Exactly solvable pieces for the SU(3) Heisenberg model on a bond-depleted checkerboard lattice, J = (1, 1/2, 1, 2/3)

SU(3) spins, each with three colours, sit on an infinite checkerboard lattice with 1/3 of its bonds removed. Its 2D cell has eight sites (A1 to A4, B1 to B4), and B4(0,1) is B4 shifted by (0,1) cells. Each cell's 16 bonds form four symmetry classes:
class 1, J₁ = 1: A1–A2, A1–A3, A2–A4, A3–A4 (making squares)
class 2, J₂ = 1/2: A1–B1, A2–B3, A3–B4, A4–B2 (making dimers)
class 3, J₃ = 1: A1–B4, A2–B1, A3–B2, A4–B3 (making dimers)
class 4, J₄ = 2/3: A1–B4(0,1), A2–B1(1,0), A3–B2(−1,0), A4–B3(0,−1) (making dimers)
H = Σ J Pᵢⱼ counts each bond once, and Pᵢⱼ swaps two sites' colours. Bound the ground-state energy per site, e.

Decimal bounds are rounded outwards (lower ones down, upper ones up). Gaps and percentages come from the printed numbers.

Let pₖ be the mean of ⟨P⟩ over class k. The classes have 1/2, 1/2, 1/2 and 1/2 bonds per site, so e = (1/2)p₁ + (1/4)p₂ + (1/2)p₃ + (1/3)p₄. An operator inequality on a small piece, averaged over its symmetry copies, constrains p₁, p₂, p₃ and p₄ in any state. Minimizing e under such constraints gives a lower bound. A piece's sites are numbered as listed. The sum C of all swaps within a set equals Σ (column − row) over the boxes of its Young diagram, which has at most three rows, and subsets' diagrams combine by the Littlewood–Richardson rule. Diagrams are given by row lengths, in the order of the C terms.

Single bonds allow −1 ≤ p₁, p₂, p₃, p₄ ≤ 1, so e ≥ −19/12, with the optimum p = (−1, −1, −1, −1).

Stars.
(a) On the four-arm star {A1, A2, A3, B4, B4(0,1)}, P₁₂+P₁₃+P₁₄+P₁₅ = C(1…5) − C(2…5) has minimum −2, at [2,2,1] [2,2] (C = −2, 0) and [3,1,1] [3,1] (C = 0, 2), and next −1, at [4,1] [4] (C = 5, 6). Its bonds 1–2, 1–3 (class 1), 1–4 (class 3) and 1–5 (class 4) give 2p₁ + p₃ + p₄ ≥ −2, which the last optimum's −4 violates.
(b) The four-arm star {A1, A2, B1, B4, B4(0,1)} has the levels of (a). Its bonds 1–2 (class 1), 1–3 (class 2), 1–4 (class 3) and 1–5 (class 4) give p₁ + p₂ + p₃ + p₄ ≥ −2, which the last optimum's −4 violates.
(c) On the five-arm star {A1, A2, A3, B1, B4, B4(0,1)}, P₁₂+P₁₃+P₁₄+P₁₅+P₁₆ = C(1…6) − C(2…6) has minimum −2, at [3,2,1] [3,2] (C = 0, 2) and [4,1,1] [4,1] (C = 3, 5), and next −1, for example at [2³] [2,2,1] (C = −3, −2). Its bonds 1–2, 1–3 (class 1), 1–4 (class 2), 1–5 (class 3) and 1–6 (class 4) give 2p₁ + p₂ + p₃ + p₄ ≥ −2, which the last optimum's −5 violates.
By p₃ ≥ −1, (a), (b) and (c), e = (1/6)p₃ + (1/12)(2p₁ + p₃ + p₄) + (1/6)(p₁ + p₂ + p₃ + p₄) + (1/12)(2p₁ + p₂ + p₃ + p₄) ≥ −1/6 − 1/6 − 1/3 − 1/6 = −5/6, now at p = (0, 0, −1, −1).

Simplices gain nothing, as p = (0, 0, −1, −1) still satisfies the one inequality kept for these pieces: p₁ + p₂ + p₃ ≥ −3, from equal weights on the triangle {A1, A3, B4}.

Complete multipartite pieces.
(d) On the square {A1, A4, A2, A3} (opposite corners first), P₁₃+P₁₄+P₂₃+P₂₄ = C(1…4) − C(3,4) − C(1,2) has minimum −2, at [2,1,1] [2] [1,1] (C = −2, 1, −1) and [2,2] [2] [2] (C = 0, 1, 1), up to swapping like groups of sites, and next 0, for example at [2,1,1] [1,1] [1,1] (C = −2, −1, −1). Its four bonds of class 1 give 4p₁ ≥ −2, which the last optimum's 0 satisfies.
They gain nothing, as p = (0, 0, −1, −1) still satisfies the one inequality kept for these pieces.

Pieces with weighted inner bonds gain nothing, as p = (0, 0, −1, −1) still satisfies all 23 inequalities kept for these pieces, which aren't listed here.

Trial states give upper bounds.
A group of n sites, antisymmetrized in n colours, has P = −1 inside. Between groups of n and m sites with s colours in common, ⟨P⟩ = s/(nm).
Colour {A1, B4} with 1,2, {A2, B1} with 1,3, {A3, B2} with 1,3, {A4, B3} with 1,2, {A1(0,1), B4(0,1)} with 1,3, {A2(0,1), B1(0,1)} with 1,2, {A3(0,1), B2(0,1)} with 1,2 and {A4(0,1), B3(0,1)} with 1,3, and repeat by (1,1) and (1,−1). Then p₁ = 1/4, p₂ = 1/4, p₃ = −1 and p₄ = 1/4, so e ≤ −11/48 < −0.2291.
Colour {A1, A2, B1} with 1,2,3, {A3, B2, B4} with 1,2,3, {A4, B3, B3(0,−1)} with 1,2,3, {A1(0,1), A2(0,1), B1(0,1)} with 1,2,3, {A3(0,1), A4(0,1), B2(0,1)} with 1,2,3 and {B4(0,1)} with 1, and repeat by (1,1) and (1,−1). Then p₁ = (3 × (−1) + 5 × 1/3)/8 = −1/6, p₂ = (4 × (−1) + 4 × 1/3)/8 = −1/3, p₃ = (5 × (−1) + 3 × 1/3)/8 = −1/2 and p₄ = (−1 + 7 × 1/3)/8 = 1/6, so e ≤ −13/36 < −0.3611.
Random colours have e = 19/36, and the second state gains 8/9 on that.

Each row keeps the pieces above it, except in the last column. Gaps run from the exact fractions above to the −13/36 of the second state, relative to that gain.
pieces added | inequalities kept for these pieces (the strongest for each left side) | e ≥ | gap | e ≥ from these and single bonds
single bonds | 8 | −1.5834 | 138% | −1.5834
stars | 19 | −0.8334 | 53% | −0.8334
simplices | 1 | −0.8334 | 53% | −1.5834
complete multipartite pieces | 1 | −0.8334 | 53% | −1.3334
pieces with weighted inner bonds | 23 | −0.8334 | 53% | −1.5834
The last column also rests on:
  for complete multipartite pieces, e = (1/4)p₂ + (1/2)p₃ + (1/3)p₄ + (1/8)(4p₁) ≥ −1/4 − 1/2 − 1/3 − 1/4 = −4/3
Of the inequalities kept in all rows together, 39 aren't printed above, as no bound in the table needs them.

So −0.8334 ≤ e ≤ −0.3611. The second state leaves slack 1/2 in p₃ ≥ −1, 4/3 in (a), 7/6 in (b) and 1 in (c). Multiplied by 1/6, 1/12, 1/6 and 1/12, that is 18%, 24%, 41% and 18% of the gap of 17/36 (101% in all, owing to rounding). With e ≤ −13/36, single bonds and the lettered inequalities force p₁ ≥ −0.500; p₃ ≤ 0.889.

With unweighted pieces alone, the bound depends on the number of colours as follows:
colours | inequalities that decide | e ≥
2 | p₄ ≥ −1 (bond); p₁ + p₃ + p₄ ≥ −1 (three-arm star); p₁ + p₂ + p₃ ≥ 0 (triangle) | −1/3
3 | p₃ ≥ −1 (bond); 2p₁ + p₃ + p₄ ≥ −2 (four-arm star); p₁ + p₂ + p₃ + p₄ ≥ −2 (four-arm star); 2p₁ + p₂ + p₃ + p₄ ≥ −2 (five-arm star) | −5/6
4 | p₃ ≥ −1 (bond); p₄ ≥ −1 (bond); 2p₁ + p₂ + p₃ + p₄ ≥ −3 (five-arm star) | −13/12
5 | p₃ ≥ −1 (bond); p₄ ≥ −1 (bond); 2p₁ + p₂ + p₃ + p₄ ≥ −4 (five-arm star) | −4/3
6 or 8 | p₁ ≥ −1 (bond); p₂ ≥ −1 (bond); p₃ ≥ −1 (bond); p₄ ≥ −1 (bond) | −19/12